Weighted clusters for the transverse-field Ising ferromagnet on the triangular lattice, h = 6

Spins 1/2 with Pauli matrices X, Y, Z sit on the infinite triangular lattice. Its 2D cell has one site (A), and A(1,0) is A shifted by (1,0) cells. Each cell's three bonds are equivalent, with J = −1: A–A(1,0), A–A(0,1), A–A(1,−1).
H = Σ J ZᵢZⱼ − h Σ Xᵢ counts each bond once, with h = 6. Bound the ground-state energy per site, e.

Bounds are rounded outwards (lower ones down, upper ones up), and a tiny safety margin can shift even round values. Unless stated otherwise, gaps and percentages come from the printed numbers.

Let z be the mean of ⟨ZZ⟩ over the bonds and x that of ⟨X⟩ over the sites. Then e = −3z − 6x. A site's X term anticommutes with its half of its bonds, of norm 3. Their squares add, so e ≥ −√(6² + 3²) ≥ −6.7083.

Any state bounds e from above. These repeat a unit along the given cell vectors, perhaps with commuting or disjoint gates on top, so that interval arithmetic can evaluate them on the infinite lattice.
optimized unit | repeated by | e ≤
one unentangled spin | (1,0) (0,1) | −6 + 10⁻⁶
one spin with 3 commuting gates exp(−iθSᶻSᶻ), one a bond, in local axes | (1,0) (0,1) | −6.1449
one 16-site cluster | (3,2) (2,−4) | −6.1053
one 16-site cluster joined by three 4-site gates | (3,2) (2,−4) | −6.1408

For Anderson's cluster bound, spread one cell's total couplings, −3 for z and −6 for x, over the matching terms in a cluster, to make an operator W. Averaged over its symmetry copies, ⟨W⟩ = e in the ground state, so e ≥ λ for its lowest eigenvalue λ. The weights can be tuned, and other terms added with weights that cancel over equivalent places, since neither changes that average. These are six of 43 clusters tried with tuned weights, each the best trade-off of bound and simplicity in its size range, except IV, picked as a weaker contrast:
I, A with four of its six neighbours: A, A(0,−1), A(−1,1), A(0,1), A(1,−1)
II, A with its six neighbours: A, A(1,0), A(−1,0), A(0,1), A(0,−1), A(1,−1), A(−1,1)
III, A with its six neighbours and two further sites: A, A(−1,0), A(0,−1), A(−1,1), A(1,0), A(0,1), A(1,−1), A(1,−2), A(−1,2)
IV, a triangle with six of its nine neighbours: A, A(1,0), A(0,1), A(−1,0), A(0,−1), A(2,0), A(0,2), A(2,−1), A(−1,2)
V, a bond with its eight neighbours: A, A(1,0), A(0,1), A(1,−1), A(−1,0), A(2,0), A(0,−1), A(1,1), A(−1,1), A(2,−1)
VI, A with its six neighbours and six further sites: A, A(1,0), A(−1,0), A(0,1), A(0,−1), A(1,−1), A(−1,1), A(1,1), A(−1,−1), A(2,−1), A(−2,1), A(1,−2), A(−1,2)

The table has certified lower bounds on e, with the number of free weights in brackets. The gap is from a row's best bound to the best trial state's energy, relative to that energy's magnitude, 6.1449.
cluster | sites | bonds | equal weights | tuned weights | added pair terms | added three-site terms | gap | seconds
I | 5 | 6 | −6.3859 | −6.2901 (2) | −6.2900 (4) | −6.2900 (6) | 2.4% | 0.1
II | 7 | 12 | −6.2924 | −6.2162 (2) | −6.2161 (4) | −6.2161 (11) | 1.2% | 0.5
III | 9 | 16 | −6.2814 | −6.2043 (7) | −6.1925 (27) | −6.1924 (125) | 0.77% | 2
IV | 9 | 12 | −6.3446 | −6.2378 (3) | −6.2352 (10) | −6.2352 (42) | 1.5% | 0.8
V | 10 | 19 | −6.2631 | −6.1921 (8) | −6.1757 (36) | −6.1746 (192) | 0.48% | 19
VI | 13 | 24 | −6.2729 | −6.1859 (4) | −6.1725 (17) | not run | 0.45% | 12
On VI, tuned weights close 68% of the gap from −6.2729 and added pair terms 10%. The 7 sites of II beat the 9 of IV by 0.0191.

Number the sites of V from 1 to 10. Each row's terms share its weight evenly.
for | terms | equal weight | mean in a ground state of that W | tuned weight
z | 1–2 | −3/19 | 0.248 | −0.5
z | 1–3, 1–4, 2–3, 2–4 | −12/19 | 0.234 | −1
z | 1–5, 2–6 | −6/19 | 0.217 | −0.5
z | 1–7, 1–9, 2–8, 2–10 | −12/19 | 0.219 | −1
z | 3–8, 3–9, 4–7, 4–10 | −12/19 | 0.193 | −0.1
z | 5–7, 5–9, 6–8, 6–10 | −12/19 | 0.186 | 0.1
x | 1, 2 | −1.2 | 0.897 | −4.6
x | 3, 4 | −1.2 | 0.933 | −0.8
x | 5, 6 | −1.2 | 0.955 | −0.1
x | 7, 8, 9, 10 | −2.4 | 0.953 | −0.5
Equal weights let x be 0.897 on site 1 but 0.955 on the equivalent site 5. Tuning gives these two terms the weights −2.3 and −0.050, and both means become 0.947 in a mixture of the tuned W's lowest states. With these rounded weights, interval Cholesky factorization proves W ≥ −6.1937, so e ≥ −6.1937. The table's −6.1921 comes from a separate certificate, with the weights tuned to seven decimals.

That optimum still tells apart operators that the lattice makes equivalent. Added terms equalize the sets (a), (b) and (c) in turn, each the best of up to four tried, using ten of the 28 further free weights.
set | added terms | mean just before its turn | weight
(a) | Z₁Z₈, Z₁Z₁₀, Z₂Z₇, Z₂Z₉ | 0.102 | −0.55
(a) | Z₃Z₄ | 0.141 | 0.22
(a) | Z₃Z₆, Z₄Z₆, Z₃Z₅, Z₄Z₅ | 0.145 | 0.35
(a) | Z₈Z₁₀, Z₇Z₉ | 0.191 | −0.02
(b) | Y₁Y₆, Y₂Y₅ | −0.010 | 0.23
(b) | Y₃Y₁₀, Y₄Y₈, Y₃Y₇, Y₄Y₉ | −0.086 | −0.21
(b) | Y₇Y₁₀, Y₈Y₉ | −0.068 | −0.02
(c) | Y₁Y₂ | −0.085 | 0.71
(c) | Y₁Y₃, Y₁Y₄, Y₂Y₃, Y₂Y₄ | −0.088 | −1.45
(c) | Y₂Y₆, Y₁Y₅ | −0.085 | −0.08
(c) | Y₂Y₈, Y₂Y₁₀, Y₁Y₇, Y₁Y₉ | −0.086 | 0.89
(c) | Y₃Y₈, Y₄Y₁₀, Y₄Y₇, Y₃Y₉ | −0.087 | −0.05
(c) | Y₅Y₇, Y₅Y₉, Y₆Y₈, Y₆Y₁₀ | −0.081 | −0.02
The ten earlier weights are now 0.35, −2.78, −0.7, 0.02, 0.13, −0.02, −5.2, −0.52, −0.05, −0.23. With this rounding, W ≥ −6.1777, so e ≥ −6.1777, a gain of 0.016. With unrounded weights, the three steps bring 37%, 49% and 14% of the gain. The table's −6.1757 comes from a separate certificate, with all 36 free weights tuned to seven decimals.

The best lower bound is the table's entry for VI with added pair terms, whose certificate isn't printed. So −6.1725 ≤ e ≤ −6.1449, which is 0.1449 to 0.1725 below the unentangled state's −6. Quantum Monte Carlo on 900 sites at temperature 1/10 gives an uncertified −6.1582 ± 0.0018.
uncertified mean | optimum of cluster VI | best trial state | difference × coefficient in e
z | 0.1498 | 0.1022 | 0.1428
x | 0.9538 | 0.9730 | −0.1152
The last column adds up to 0.0276, which is cluster VI's gap.

Retuning cluster V, without added terms, at other values of h gives these bounds, beside its uncertified means:
h | e ≥ | z | x
0 | −3.0001 | 1.00 | 0.00
2 | −3.3364 | 0.89 | 0.34
4 | −4.4239 | 0.45 | 0.77
8 | −8.1248 | 0.10 | 0.98
10 | −10.0930 | 0.07 | 0.99
14 | −14.0619 | 0.04 | 0.99
Used as a trial state at another h, the original ground state has energy e + (−x)(h − 6), which can't be below that row's bound. Since e ≤ −6.1449, h = 10 gives x ≤ (−10.0930 + 6.1449)/(−4) ≤ 0.988 and h = 4 gives x ≥ (−4.4239 + 6.1449)/2 ≥ 0.860.